Ten impenetrable particles of unequal masses

Point particles of masses 4, 6, 6, 1, 6, 1, 4, 1, 2 and 6 keep that order in a hard box of length 1. H = −Σ(1/mᵢ)∂ᵢ², and ψ vanishes at every contact, so this is a billiard in a 10-simplex. Bound its ground energy E, in units of π².

Bounds are rounded outwards (lower ones down, upper ones up). Percentages come from the printed bounds.

Equal masses m are free fermions with E = 385/m, and adding mass lowers E, so 385/6 ≤ E ≤ 385.

Let s₀, …, s₁₀ be the gaps. Their product φ is positive, and its local energy Hφ/φ, whose minimum is a lower bound (Barta), is 1/(2s₀s₁) + 1/(3s₁s₂) + 1/(3s₂s₃) + 2/(s₃s₄) + 1/(3s₄s₅) + 2/(s₅s₆) + 1/(2s₆s₇) + 2/(s₇s₈) + 1/(s₈s₉) + 1/(3s₉s₁₀). Apply AM–GM with the weights (5, 3, 2, 8, 1, 8, 2, 7, 4, 4)/44. The resulting monomial is least at s = (5, 8, 5, 10, 9, 9, 10, 9, 11, 8, 4)/88, so π²E ≥ 8×44³/(4⁴·5¹⁰·6¹·7⁷·8³⁸·9²⁷·10²⁰·11¹¹·12²·18³·20⁵·24⁴)^(1/44), or E ≥ 96.62.

Dropping the kinetic energy of every (k + 1)-th particle turns it into a wall that may stand anywhere. A block between walls costs e/length², and by Hölder the blocks together cost at least (Σ∛e)³. Unequal blocks are triangles and tetrahedra, certified by finite elements. Their e and all cube roots are rounded down.

k | frozen particles | blocks' masses and e | cost
1 | 1, 3, 5, 7, 9 | (6) 1/6; (1) 1; (1) 1; (1) 1; (6) 1/6 | (0.550 + 1 + 1 + 1 + 0.550)³ ≥ 68.92
1 | 2, 4, 6, 8, 10 | (4) 1/4; (6) 1/6; (6) 1/6; (4) 1/4; (2) 1/2 | (0.629 + 0.550 + 0.550 + 0.629 + 0.793)³ ≥ 31.28
2 | 1, 4, 7, 10 | (6, 6) 5/6; (6, 1) 2.475; (1, 2) 3.643 | (0.941 + 1.352 + 1.538)³ ≥ 56.22
2 | 2, 5, 8 | (4) 1/4; (6, 1) 2.475; (1, 4) 2.812; (2, 6) 1.555 | (0.629 + 1.352 + 1.411 + 1.158)³ ≥ 94.19
2 | 3, 6, 9 | (4, 6) 1.031; (1, 6) 2.475; (4, 1) 2.812; (6) 1/6 | (1.010 + 1.352 + 1.411 + 0.550)³ ≥ 80.78
3 | 1, 5, 9 | (6, 6, 1) 5.220; (1, 4, 1) 10.34; (6) 1/6 | (1.734 + 2.178 + 0.550)³ ≥ 88.83
3 | 2, 6, 10 | (4) 1/4; (6, 1, 6) 4.941; (4, 1, 2) 7.369 | (0.629 + 1.703 + 1.945)³ ≥ 78.23
3 | 3, 7 | (4, 6) 1.031; (1, 6, 1) 9.806; (1, 2, 6) 6.832 | (1.010 + 2.140 + 1.897)³ ≥ 128.5
3 | 4, 8 | (4, 6, 6) 2.713; (6, 1, 4) 5.466; (2, 6) 1.555 | (1.394 + 1.761 + 1.158)³ ≥ 80.23

Each particle moves in k of its k + 1 rows, so E ≥ 68.92 + 31.28 ≥ 100.2, E ≥ (56.22 + 94.19 + 80.78)/2 ≥ 115.5 and E ≥ (88.83 + 78.23 + 128.5 + 80.23)/3 ≥ 125.2. From above, try Πsᵃ, with a power a for each gap.

gap | adjacent Σ1/m | a | Σ(1/m)/(2a − 1) | mean s
s₀ | 1/4 | 1 | 1/4 | 3/44.5 = 0.067
s₁ | 1/4 + 1/6 = 5/12 | 5/4 | 5/18 | 3.5/44.5 = 0.079
s₂ | 1/6 + 1/6 = 1/3 | 5/4 | 2/9 | 3.5/44.5 = 0.079
s₃ | 1/6 + 1 = 7/6 | 7/4 | 7/15 | 4.5/44.5 = 0.101
s₄ | 1 + 1/6 = 7/6 | 7/4 | 7/15 | 4.5/44.5 = 0.101
s₅ | 1/6 + 1 = 7/6 | 7/4 | 7/15 | 4.5/44.5 = 0.101
s₆ | 1 + 1/4 = 5/4 | 7/4 | 1/2 | 4.5/44.5 = 0.101
s₇ | 1/4 + 1 = 5/4 | 7/4 | 1/2 | 4.5/44.5 = 0.101
s₈ | 1 + 1/2 = 3/2 | 2 | 1/2 | 5/44.5 = 0.112
s₉ | 1/2 + 1/6 = 2/3 | 3/2 | 1/3 | 4/44.5 = 0.090
s₁₀ | 1/6 | 1 | 1/6 | 3/44.5 = 0.067

With Σ(2a + 1) = 44.5 and the fourth column's sum, Dirichlet's integral gives π²E ≤ 43.5×42.5×(83/20)/4. A polynomial factor improves on it:

degree | terms | E ≤ | excess over 128.5 | time
0 | 1 | 194.4 | 51% | 8 ms
1 | 11 | 190.7 | 48% | 9 ms
2 | 66 | 175.3 | 36% | 20 ms
3 | 286 | 170.0 | 32% | 0.2 s

So 128.5 ≤ E ≤ 170.0, where the lower bound is the cost of freezing particles 3 and 7, since each row is a bound by itself. The last trial state has the mean gaps (0.064, 0.075, 0.070, 0.104, 0.104, 0.105, 0.108, 0.108, 0.116, 0.088, 0.058).